The best order of 4 unequal ions in a linear harmonic trap

4 classical particles move on the x axis: 1 of kind A (charge q = 2, trap energy 0.5x²), 1 of kind B (charge q = 3, trap energy 0.5x²), 1 of kind C (charge q = 4, trap energy 0.5x²) and 1 of kind D (charge q = 9, trap energy 0.5x²). A pair at distance r adds qq′/r. Find the order in the ground state, and enclose its energy E₀.

Bounds, including the cost of other orders, are rounded outwards (lower ones down, upper ones up), and the closest rival's energy down and its slack up. Percentages come from the printed bounds.

Clusters first. Write each trap energy as kx²/2. The k total 4, so Lagrange's identity bounds the trap energy below by Σ_pairs kk′r²/8, and each pair can be minimized alone.
pair | number | energy | best r | minimum
AB | 1 | (1/8)r² + 6/r | 2.884 | 3.1201
AC | 1 | (1/8)r² + 8/r | 3.175 | 3.7798
AD | 1 | (1/8)r² + 18/r | 4.16 | 6.4901
BC | 1 | (1/8)r² + 12/r | 3.634 | 4.9529
BD | 1 | (1/8)r² + 27/r | 4.762 | 8.5045
CD | 1 | (1/8)r² + 36/r | 5.241 | 10.3024
So E₀ ≥ 37.14. The sum of a triple's three such pair energies has the minimum (certified as below) BAC 12.627 (×1), BAD 18.802 (×1), CAD 21.148 (×1), CBD 25.073 (×1). Each pair lies in 2 triples, and dividing the total by 2 gives E₀ ≥ 38.82.

In a fixed order each pair energy is convex in x′ − x, so it lies above its tangent at trial positions, a constant force qq′/r². The particles then decouple. With G the net force on one from the others, minimizing kx²/2 − Gx gives E ≥ E_trial − Σ (kx − G)²/(2k) for that whole order. Take CBAD at −3.4, −1, 0.7, 3.8. For each later particle, a row gives the distance, the pair energy and the force on that particle.
C₁ | 2.4, 5, 2.083 | 4.1, 1.9512, 0.476 | 7.2, 5, 0.694
B₂ | 1.7, 3.5294, 2.076 | 4.8, 5.625, 1.172
A₃ | 3.1, 5.8065, 1.873
particle | G | kx | slack
C₁ | −3.253 | −3.4 | 0.0108
B₂ | −1.165 | −1 | 0.0136
A₃ | 0.679 | 0.7 | 0.000221
D₄ | 3.739 | 3.8 | 0.00186
The rows' pair energies sum to 11.9512 + 9.1544 + 5.8065, and the trap adds 13.7450. The minimum for CBAD is therefore in [40.630, 40.658].

trial for CBAD | lower | upper | gap/E₀
equal spacing 2.4 from −3.6, matched to the equilibrium | 35.7 | 41.7 | 15%
equilibrium rounded to 0.1 | 40.630 | 40.658 | 0.069%
equilibrium rounded to 0.01 | 40.65062 | 40.65080 | 0.00044%
equilibrium rounded to 0.001 | 40.650751 | 40.650763 | 3.0×10⁻⁵%
Measured from the final upper bound, the cluster bounds leave 8.6% and 4.5%.

The closest rival, CABD, taken at −3.27, −1.13, 0.54, 3.87, has the unbalanced forces −0.01, 0.005, 0.003, −0.009, so it can't go below its energy less its slack, 40.850 − 0.001 = 40.849. Certifying all 12 orders (up to reflection) at their equilibria, in interval arithmetic, took 0.02 s.
rank | order | spacings | E, at least
1 | CBAD | 2.34, 1.71, 3.09 | 40.650761
2 | CABD | 2.14, 1.67, 3.33 | 40.849
3 | BCAD | 2.20, 1.90, 3.11 | 41.84
4 | BACD | 1.85, 1.81, 3.54 | 42.36
5 | ACBD | 1.79, 2.11, 3.33 | 43.38
6 | ABCD | 1.65, 2.05, 3.54 | 43.73
7 | BDAC | 2.80, 2.50, 2.17 | 46.53
8 | BADC | 1.86, 2.44, 3.17 | 46.92
9 | ADBC | 2.32, 2.82, 2.32 | 47.65
10 | ABDC | 1.63, 2.72, 3.15 | 48.48
11 | ADCB | 2.30, 3.05, 2.15 | 49.08
12 | ACDB | 1.75, 3.00, 2.76 | 49.50
The first equilibrium's energy is at most 40.650762. So 40.650761 ≤ E₀ ≤ 40.650762, and the ground state is CBAD. Any inequivalent order costs at least 0.19 more, about 0.47% of E₀.